An electron and two charges in a hard spheroid

Let r₁ and r₂ be the distances from z = −2 and z = 2 on the axis. An electron is kept to r₁ + r₂ < 12, with ψ = 0 on the boundary and H = −½∇² + 1/r₁ − 2/r₂, in effective atomic units. Enclose E, the lowest level with L_z = 2, in the 3D continuum.

Bounds are rounded outwards (lower ones down, upper ones up), as are the least and greatest ratios before they are added. Gaps come from the printed numbers.

Removing the wall and the repulsion gives E ≥ −2/9.

With ξ, η = (r₁ ± r₂)/4 and ψ = (x + iy)² f(ξ)g(η), 2r₁r₂(H − ε)ψ/ψ = α(ξ) + β(η), where
  αf = (1 − ξ²)f″ − 6ξf′ − (8εξ² + 4ξ)f,
  βg = (η² − 1)g″ + 6ηg′ + (8εη² − 12η)g.
For positive f and g that vanish at the wall, min α + min β ≥ 0 proves E ≥ ε, and max α + max β ≤ 0 proves E ≤ ε, since (H − ε)ψ/ψ then has one sign (Barta). Put ξ = 1 + 2t in f and η = 1 − 2t in g, with derivatives in t from now on. When a quotient's numerator and denominator are expanded in t^j(1 − t)^(n − j), it is a weighted mean of the ratios of their coefficients.

At ε = 0.1:
  αf = −(t + t²)f″ − (3 + 6t)f′ − (4.8 + 11.2t + 3.2t²)f, and a finite α needs f″(1) = −(9/2)f′(1),
  f = (1 − t)(29 − 52t + 41t² − 17t³ + 3t⁴) = 29 − 81t + 93t² − 58t³ + 20t⁴ − 3t⁵,
  α = (103.8 − 90.2t − 154.2t² + 253.8t³ − 105.2t⁴ + 20.8t⁵ − 9.6t⁶)/(29 − 52t + 41t² − 17t³ + 3t⁴),
  with ratios 103.8/29 ≈ 3.579, 532.6/122 ≈ 4.366, 951.8/216 ≈ 4.406, 811/207 ≈ 3.918, 386/113 ≈ 3.416, 126.8/33 ≈ 3.842, 19.2/4 ≈ 4.800.
  βg = −(t − t²)g″ − (3 − 6t)g′ − (11.2 − 20.8t − 3.2t²)g,
  g = 35 − 91t + 94t² − 46t³ + 9t⁴,
  β = (−119 + 449.2t − 827.6t² + 859.2t³ − 432.8t⁴ + 40t⁵ + 28.8t⁶)/(35 − 91t + 94t² − 46t³ + 9t⁴),
  with ratios −119/35 ≈ −3.400, −264.8/119 ≈ −2.225, −366.6/164 ≈ −2.235, −339.2/120 ≈ −2.827, −113.8/50 ≈ −2.276, −26.4/11 ≈ −2.400, −2.2/1 ≈ −2.200.
Since 3.41 − 3.40 > 0, E ≥ 0.1.

At ε = 0.2:
  αf = −(t + t²)f″ − (3 + 6t)f′ − (5.6 + 14.4t + 6.4t²)f,
  f = (1 − t)(21 − 26t + 10t² − t³) = 21 − 47t + 36t² − 11t³ + t⁴,
  α = (23.4 − 21.8t − 20t² + 64t³ − 49.6t⁴ + 6.4t⁵)/(21 − 26t + 10t² − t³),
  with ratios 23.4/21 ≈ 1.114, 95.2/79 ≈ 1.205, 126.8/116 ≈ 1.093, 107.2/83 ≈ 1.292, 48.2/29 ≈ 1.662, 2.4/4 ≈ 0.600.
  βg = −(t − t²)g″ − (3 − 6t)g′ − (10.4 − 17.6t − 6.4t²)g,
  g = 35 − 84t + 77t² − 32t³ + 5t⁴,
  β = (−112 + 369.6t − 497.2t² + 262.4t³ + 57.6t⁴ − 116.8t⁵ + 32t⁶)/(35 − 84t + 77t² − 32t³ + 5t⁴),
  with ratios −112/35 ≈ −3.200, −302.4/126 ≈ −2.400, −329.2/182 ≈ −1.809, −270.4/136 ≈ −1.988, −122.4/56 ≈ −2.186, −27.2/12 ≈ −2.267, −4.4/1 ≈ −4.400.
Since 1.67 − 1.80 < 0, E ≤ 0.2.

Polynomials fitted to flatten α and β do better, and are checked exactly. Numerical solutions guide the fits and each ε. The ranges are taken at ε ≈ E, and gaps are relative to the rise 0.375 above the free level for charge 2. Degrees 2 and 3 gave no enclosure.
degree | range of α | range of β | lower | upper | relative gap | seconds
4 | 0.59 | 0.12 | 0.108 | 0.162 | 0.14 | 0.2
6 | 0.042 | 4.2e-4 | 0.1515 | 0.1532 | 0.0045 | 0.1
8 | 0.0021 | 9.3e-7 | 0.152337 | 0.152418 | 2.2e-4 | 0.1
11 | 2.0e-5 | 2.6e-11 | 0.15237809 | 0.15237888 | 2.1e-6 | 0.2
15 | 3.5e-8 | 3.5e-15 | 0.1523784880 | 0.1523784895 | 4.0e-9 | 0.2
α and β approach the separation constants 2.571 and −2.571 (uncertified).

Varying the wall's ξ:
wall's ξ | lower | upper
2.4 | 0.41306 | 0.41307
3 | 0.15237 | 0.15238
3.8 | 0.02133 | 0.02134
4.6 | −0.03070 | −0.03069